Completing the square for a well between two plateaus

(a) A particle on the line has H = −d²/dx² + V with V = 8 tanh⁴x + (1/2) tanh x (ħ²/2m = 1). E₀ is its lowest energy. Bound E₀ from below by factorizing H, and from above by a trial state.
(b) As in (a), with V = 8 tanh⁴x + tanh x.
(c) As in (a), with V = 8 tanh⁴x + 4 tanh x.

Bounds are rounded outwards (lower ones down, upper ones up). Gaps, and the percentages by which bounds miss, come from the rounded numbers as printed.

(a) Put t = tanh x ∈ (−1, 1), so that t′ = 1 − t² and V = 8t⁴ + t/2, which tends to 15/2 on the left and 17/2 on the right.

For real W(x), integrating ‖ψ′ + Wψ‖² by parts gives H = A†A + U, with A = d/dx + W and U = V + W′ − W². As A†A ≥ 0, E₀ ≥ inf U, and a number lies under U if the difference can be written with no negative term.

With W = at, U = 8t⁴ − (a² + a)t² + t/2 + a, and inf U is largest near a = 1.46. For W = 3t/2,
  W′ = 3/2 − 3t²/2 and W² = 9t²/4
  U = 8t⁴ − 15t²/4 + t/2 + 3/2
  U − 3/4 = 8t⁴ − 15t²/4 + t/2 + 3/4 = 8(t² − 1/4)² + (1/4)(t + 1)² ≥ 0
so E₀ ≥ 3/4 = 0.75.

With W = bt³ + at, U = −b²t⁶ + (−2ab − 3b + 8)t⁴ + (−a² − a + 3b)t² + t/2 + a, and inf U is largest near a = 1.36 and b = 1.15. For W = 9t³/8 + 11t/8,
  W′ = −27t⁴/8 + 2t² + 11/8 and W² = 81t⁶/64 + 99t⁴/32 + 121t²/64
  U = −81t⁶/64 + 49t⁴/32 + 7t²/64 + t/2 + 11/8
  U − 6/5 = −81t⁶/64 + 49t⁴/32 + 7t²/64 + t/2 + 7/40 = (t + 1/3)²[(t + 1)[(1 − t)[(81/64)(t − 1/3)² + 1/64] + 1/96] + 169/8784] + (3125/8784)(t + 247/375)² ≥ 0
so E₀ ≥ 6/5 = 1.2.

Upper bound. The mean energy of any trial state is at least E₀. Take ψ = φ = e^(−x/5) sech²x, so that ψ′/φ = −2t − 1/5. Averaging over the normalized φ², (n + 4)⟨tⁿ⁺¹⟩ = n⟨tⁿ⁻¹⟩ − (2/5)⟨tⁿ⟩, so ⟨t⟩ = −1/10, ⟨t²⟩ = 26/125 and ⟨t⁴⟩ = 287/3125. Then
  kinetic = ⟨4t² + 4t/5 + 1/25⟩ = 104/125 − 2/25 + 1/25 = 99/125
  potential = ⟨8t⁴ + t/2⟩ = 2296/3125 − 1/20 = 8559/12500
and E₀ ≤ 99/125 + 8559/12500 = 18459/12500 < 1.477.

So 1.200 ≤ E₀ ≤ 1.477, a gap of 18% of the zero-point energy (1.55). Numerically (uncertified) E₀ ≈ 1.4565. On the same scale the lower bounds 0.750 and 1.200 miss it by 46% and 17%, and the upper by 1.3%. In the numerical state, and for the last W, ⟨A†A⟩ makes up 6% of E₀ − 6/5 and ⟨U − 6/5⟩ the other 94%.

(b) Put t = tanh x ∈ (−1, 1), so that t′ = 1 − t² and V = 8t⁴ + t, which tends to 7 on the left and 9 on the right.

With W = at, U = 8t⁴ − (a² + a)t² + t + a, and inf U is largest near a = 1.38. For W = t,
  W′ = 1 − t² and W² = t²
  U = 8t⁴ − 2t² + t + 1
  U − 3/8 = 8t⁴ − 2t² + t + 5/8 = 8(t² − 1/4)² + 2(t + 1/4)² ≥ 0
so E₀ ≥ 3/8 = 0.375.

With W = bt³ + at, U = −b²t⁶ + (−2ab − 3b + 8)t⁴ + (−a² − a + 3b)t² + t + a, and inf U is largest near a = 1.24 and b = 1.21. For W = 6t³/5 + 6t/5,
  W′ = −18t⁴/5 + 12t²/5 + 6/5 and W² = 36t⁶/25 + 72t⁴/25 + 36t²/25
  U = −36t⁶/25 + 38t⁴/25 + 24t²/25 + t + 6/5
  U − 15/16 = −36t⁶/25 + 38t⁴/25 + 24t²/25 + t + 21/80 = (20/21)(t + 21/40)² + (36/25)t⁴(t + 1)(1 − t) + 2t⁴/25 + 4t²/525 ≥ 0
so E₀ ≥ 15/16 > 0.937.

With W = kt³ + bt + a, U = −k²t⁶ + (−2bk − 3k + 8)t⁴ − 2akt³ + (−b² − b + 3k)t² + (1 − 2ab)t + b − a², and inf U is largest near a = 0.288, b = 1.50 and k = 0.988. For W = t³ + 37t/25 + 7/25,
  W′ = −3t⁴ + 38t²/25 + 37/25 and W² = t⁶ + 74t⁴/25 + 14t³/25 + 1369t²/625 + 518t/625 + 49/625
  U = −t⁶ + 51t⁴/25 − 14t³/25 − 419t²/625 + 107t/625 + 876/625
  U − 261/200 = (t + 2/5)²[(t − 3/5)²[(1 − t)(t + 7/5) + 1/25] + (713/8375 − 8t/125)] + (1058/41875)(t − 17/460)² ≥ 0
so E₀ ≥ 261/200 = 1.305.

Upper bound. Take ψ = φ = e^(−x/4) sech²x, so that ψ′/φ = −2t − 1/4. Averaging over the normalized φ², (n + 4)⟨tⁿ⁺¹⟩ = n⟨tⁿ⁻¹⟩ − (1/2)⟨tⁿ⟩, so ⟨t⟩ = −1/8, ⟨t²⟩ = 17/80 and ⟨t⁴⟩ = 61/640. Then
  kinetic = ⟨4t² + t + 1/16⟩ = 17/20 − 1/8 + 1/16 = 63/80
  potential = ⟨8t⁴ + t⟩ = 61/80 − 1/8 = 51/80
and E₀ ≤ 63/80 + 51/80 = 57/40 = 1.425.

So 1.305 ≤ E₀ ≤ 1.425, a gap of 7.3% of the zero-point energy (1.65). Numerically (uncertified) E₀ ≈ 1.4091. On the same scale the lower bounds 0.375, 0.937 and 1.305 miss it by 63%, 29% and 6.3%, and the upper by 0.96%. In the numerical state, and for the last W, ⟨A†A⟩ makes up 3% of E₀ − 261/200 and ⟨U − 261/200⟩ the other 97%.

(c) Put t = tanh x ∈ (−1, 1), so that t′ = 1 − t² and V = 8t⁴ + 4t, which tends to 4 on the left and 12 on the right.

With W = at², U = (8 − a²)t⁴ − 2at³ + (2a + 4)t, and inf U is largest near a = −1.89. For W = −2t²,
  W′ = 4t³ − 4t and W² = 4t⁴
  U = 4t⁴ + 4t³
  U + 27/64 = 4t⁴ + 4t³ + 27/64 = (t + 3/4)²[4(t − 1/4)² + 1/2] ≥ 0
so E₀ ≥ −27/64 > −0.422.

With W = bt² + a, U = (8 − b²)t⁴ − 2bt³ − 2abt² + (2b + 4)t − a², and inf U is largest near a = 0.217 and b = −2.07. For W = 1/4 − 2t²,
  W′ = 4t³ − 4t and W² = 4t⁴ − t² + 1/16
  U = 4t⁴ + 4t³ + t² − 1/16
  U + 1/16 = 4t⁴ + 4t³ + t² = 4t²(t + 1/2)² ≥ 0
so E₀ ≥ −1/16 > −0.063.

With W = kt² + bt + a, U = (8 − k²)t⁴ − (2bk + 2k)t³ − (2ak + b² + b)t² + (−2ab + 2k + 4)t + b − a², and inf U is largest near a = 0.883, b = 1.21 and k = −1.35. For W = −8t²/5 + t + 4/5,
  W′ = 16t³/5 − t² − 16t/5 + 1 and W² = 64t⁴/25 − 16t³/5 − 39t²/25 + 8t/5 + 16/25
  U = 136t⁴/25 + 32t³/5 + 14t²/25 − 4t/5 + 9/25
  U − 11/40 = (136/25)(t² + 10t/17 − 1/8)² + 16t²/425 ≥ 0
so E₀ ≥ 11/40 = 0.275.

Upper bound. Take ψ = φ = e^(−x) (sech x)^(5/2), so that ψ′/φ = −5t/2 − 1. Averaging over the normalized φ², (n + 5)⟨tⁿ⁺¹⟩ = n⟨tⁿ⁻¹⟩ − 2⟨tⁿ⟩, so ⟨t⟩ = −2/5, ⟨t²⟩ = 3/10 and ⟨t⁴⟩ = 13/80. Then
  kinetic = ⟨25t²/4 + 5t + 1⟩ = 15/8 − 2 + 1 = 7/8
  potential = ⟨8t⁴ + 4t⟩ = 13/10 − 8/5 = −3/10
and E₀ ≤ 7/8 − 3/10 = 23/40 = 0.575.

So 0.275 ≤ E₀ ≤ 0.575, a gap of 15% of the zero-point energy (2.04). Numerically (uncertified) E₀ ≈ 0.5356. On the same scale the lower bounds −0.422, −0.063 and 0.275 miss it by 47%, 29% and 13%, and the upper by 1.9%. In the numerical state, and for the last W, ⟨A†A⟩ makes up 30% of E₀ − 11/40 and ⟨U − 11/40⟩ the other 70%.